Hydrogen in a hard sphere with a field gradient and an electric field

In atomic units and without spin, H = ½p² − 1/r + 10(2z² − x² − y²) + 7z in the continuum ball r < 1, with ψ = 0 at its wall. Enclose E, the lowest level with L_z = 1. Levels are counted within that sector.

Bounds are rounded outwards (lower ones and floors down, upper ones up). Gaps come from the printed numbers.

Split off U = 10(2z² − x² − y²) + 7z, which is at least −10 − 7 = −17 in the ball. The rest separates, and local energies bound its first levels:
level | orbital | at least | with U = −17
1 | 2p | 8.22 | −8.78
2 | 3d | 14.96 | −2.04
3 | 4f | 22.89 | 5.89
4 | 3p | 27.47 | 10.47
5 | 5g | 32.03 | 15.03
6 | 4d | 39.31 | 22.31

Try f = r(1 − r)Y(1, 1), where Y(ℓ, m) are normalized spherical harmonics with Condon–Shortley signs.
  (2z² − x² − y²)Y(1, 1) = r²[−(2/5)Y(1, 1) + (6√14/35)Y(3, 1)], and ⟨r²⟩ = 5/12.
  zY(1, 1) = r[(√5/5)Y(2, 1)], and ⟨r⟩ = 5/8.
With ⟨½p²⟩ = 21/2 and ⟨1/r⟩ = 7/4, E ≤ 10.5 − 1.75 − 5/3 ≤ 7.09, and the variance is 39.53. Temple's bound E ≥ ⟨H⟩ − variance/(ρ − ⟨H⟩) needs a floor ρ under level 2 but above ⟨H⟩, and −2.04 is too low.

To raise it, replace U by sU − 17(1 − s), so that every level rises with s. A floor ρ for one level then stays valid at larger s. There, each negative root of (H − ρ)v = μ(H − ρ)²v in a basis gives a floor ρ + 1/μ for one of the levels below (Lehmann). With 105 polynomials, and each s chosen beforehand from their Ritz values:
s | floor used | new floors, from level 1 | seconds, given the matrices
0.35 | 22.31 for level 6 | −3.45, 4.25, 12.36, 16.01, 21.70 | 0.006
0.65 | 21.70 for level 5 | 0.99, 9.48, 17.57, 20.96 | 0.005
0.8 | 20.96 for level 4 | 3.18, 12.05, 20.05 | 0.005
1 | 20.05 for level 3 | 6.06, 15.42 | 0.004
With ρ = 15.42 as the floor for level 2, the single function f gives E ≥ 7.083 − 39.53/8.337 ≥ 2.3. Four orthogonal functions, each normalized, do better:
function | row of H | row of H² | coefficient
r(1 − r)Y(1, 1) | 7.083, 2.517, 2.021, 2.954 | 89.705, 196.545, 60.438, 118.562 | 20
r(1 − r)(r − 5/8)Y(1, 1) | 2.517, 28.868, 0.939, 2.288 | 196.545, 1358.761, 68.729, 181.082 | −3
r²(1 − r)Y(2, 1) | 2.021, 0.939, 17.955, 2.388 | 60.438, 68.729, 489.074, 135.901 | −1
r³(1 − r)Y(3, 1) | 2.954, 2.288, 2.388, 28.433 | 118.562, 181.082, 135.901, 1253.431 | −1
That mixture has ⟨H⟩ ≈ 2662.498/411 ≈ 6.4781, ⟨H²⟩ ≈ 20878.622/411 ≈ 50.7996 and variance 8.834, so 5.49 ≤ E ≤ 6.48.

Lehmann's lower bound is Temple's for the best mixture. Here it and Ritz's upper bound use polynomials in r, x, y and z that vanish at the wall, and Δ ≈ 9.36 is the distance to level 2.
degree | functions | Lehmann from 15.42 | Ritz | gap/Δ | seconds, given the matrices
2 | 1 | 2.3 | 7.1 | 0.51 | 0.003
3 | 3 | 5.3 | 6.5 | 0.13 | 0.004
4 | 6 | 5.86 | 6.14 | 0.030 | 0.004
5 | 10 | 6.029 | 6.077 | 0.0051 | 0.004
6 | 15 | 6.0587 | 6.0676 | 9.5e-4 | 0.004
8 | 28 | 6.06599 | 6.06618 | 2.0e-5 | 0.004
10 | 45 | 6.0661573 | 6.0661592 | 2.0e-7 | 0.005
The first floor, −2.04, is below E itself.

The best function has ⟨2z² − x² − y²⟩ ≈ −0.211 (f has −0.167) and ⟨z⟩ ≈ −0.0794 (f has 0), and its largest weights are 0.9549 on Y(1, 1), 0.0281 on Y(2, 1), 0.0160 on Y(3, 1), 8.8e-4 on Y(4, 1) and 1.1e-4 on Y(5, 1) (uncertified).

Scaling the applied fields:
factor | steps in s | level 2's floor before | after | lower | upper
0.1 | 1 | 13.26 | 15.08 | 8.0680 | 8.0681
0.3 | 1 | 9.86 | 15.26 | 7.7071 | 7.7072
0.7 | 3 | 3.06 | 15.44 | 6.8290 | 6.8291
1 | 4 | −2.04 | 15.42 | 6.0661 | 6.0662
1.3 | 5 | −7.14 | 15.29 | 5.2315 | 5.2316